A strict-correlation bound on the ground state of three electrons hopping on 8 sites of a simple cubic lattice

A finite lattice model has three spin-polarized electrons, at most one per site. The sites are A (0,0,0), B (1,0,0), C (1,1,0), D (1,2,0), E (0,0,1), F (1,0,1), G (2,0,1), H (1,2,1). The Coulomb pair energy 100/r is rounded to w = 100, 71, 58, 50, 45, 41 at squared distances r² = 1, 2, 3, 4, 5, 6. An attraction −w to D (−140 on the site itself) gives the rounded site energies v = A −45, B −50, C −100, D −140, E −41, F −45, G −41, H −100. With n_i counting the particles on site i, the Hamiltonian is Ĥ = T + Σ v_i n_i + W, where W is the total repulsion and T hops with amplitude −t = −5 along the bonds AB, AE, BC, BF, CD, DH, EF, FG. E₀ is its lowest eigenvalue.

Bounds are rounded outwards (lower ones down, upper ones up). Gaps come from the printed numbers.

The pair energies are
    B   C   D   E   F   G   H
A 100  71  45 100  71  45  41
B     100  50  71 100  71  45
C         100  58  71  58  71
D              41  45  41 100
E                 100  50  45
F                     100  50
G                          45

Upper bounds. Without hopping, the best configuration (list of occupied sites) is ADH, with repulsion 45 + 41 + 100 = 186 and site energy −285, so E₀ ≤ −99. A trial vector from diagonalizing 56 states gives E₀ ≤ −106.722, with ⟨n⟩ = A 0.43, B 0.22, C 0.02, D 0.98, E 0.21, F 0.11, G 0.02, H 1.00 (rounding makes them total 2.99). Gaps are relative to the 7.722 that hopping gains.

Lower bounds. For any potential u, Ĥ = (T + Σ (v_i + u_i) n_i) + (W − Σ u_i n_i). The first part describes free fermions, and is at least the sum of its lowest filled levels, which are rounded down here. The second is classical, and is at least its minimum over the 56 configurations.
1. Take u = 0. The filled levels sum to −141.218 − 100.303 − 98.988 = −340.509. The classical minimum is 131, at ADG (tied with AGH). So E₀ ≥ −209.509 (gap 1331%).
2. Take u = −v, which leaves bare hopping. The filled levels sum to −11.427 − 7.268 − 3.441 = −22.136. The classical minimum is 186 − 285 = −99, at ADH. So E₀ ≥ −121.136 (gap 187%).
3. Take the mean field of the trial occupations, Σ_{j≠i} w_ij ⟨n_j⟩, rounded and shifted: u = (0, 28, 105, 9, 19, 33, 5, 5). The filled levels sum to −131.862 − 94.324 − 47.139 = −273.325. The classical minimum is 166 − 129 = 37, at CEG. So E₀ ≥ −236.325 (gap 1678%).
4. Maximize over u, which is Kohn–Sham theory with the strictly correlated functional, and round: u = (1.5, 10.5, 68, 80, 1.5, 10.5, 0, 55). The filled levels sum to −62.305 − 50.726 − 43.697 = −156.728. The classical minimum is 131 − 81.5 = 49.5, at ADG (tied with ADH, BDH, CDE, CEH, DEH and DFH). So E₀ ≥ −107.228 (gap 6.6%).

Before u is rounded, mixtures of the free ground states and of the classical minima share one density, A 0.42, B 0.25, C 0.06, D 0.95, E 0.20, F 0.14, G 0.11, H 0.87 (uncertified). The gap of 0.506 has two sources: the trial vector lies 0.243 above step 4's sum of levels and 0.263 above its classical minimum. Eight of the vector's likeliest configurations are
configuration | repulsion W | Σu | W − Σu above its minimum | probability
ADH | 45 + 41 + 100 = 186 | 136.5 | 0 | 0.423
BDH | 50 + 45 + 100 = 195 | 145.5 | 0 | 0.215
DEH | 41 + 100 + 45 = 186 | 136.5 | 0 | 0.205
DFH | 45 + 100 + 50 = 195 | 145.5 | 0 | 0.111
DGH | 41 + 100 + 45 = 186 | 135 | 1.5 | 0.024
ACH | 71 + 41 + 71 = 183 | 124.5 | 9 | 0.0078
CEH | 58 + 71 + 45 = 174 | 124.5 | 0 | 0.0060
CDH | 100 + 71 + 100 = 271 | 203 | 18.5 | 0.0038

Changing the hopping, with u optimized anew and each gap relative to that hopping's gain:
t | E₀ ≥, with u = 0 | E₀ ≥, best u | E₀ ≤ | gap
2 | −209.1 | −100.827 | −100.773 | 3.0%
5 | −209.6 | −107.228 | −106.722 | 6.6%
20 | −220.9 | −159.66 | −150.74 | 17%
50 | −331.4 | −284.40 | −270.10 | 8.4%
200 | −972.3 | −933.95 | −920.70 | 1.6%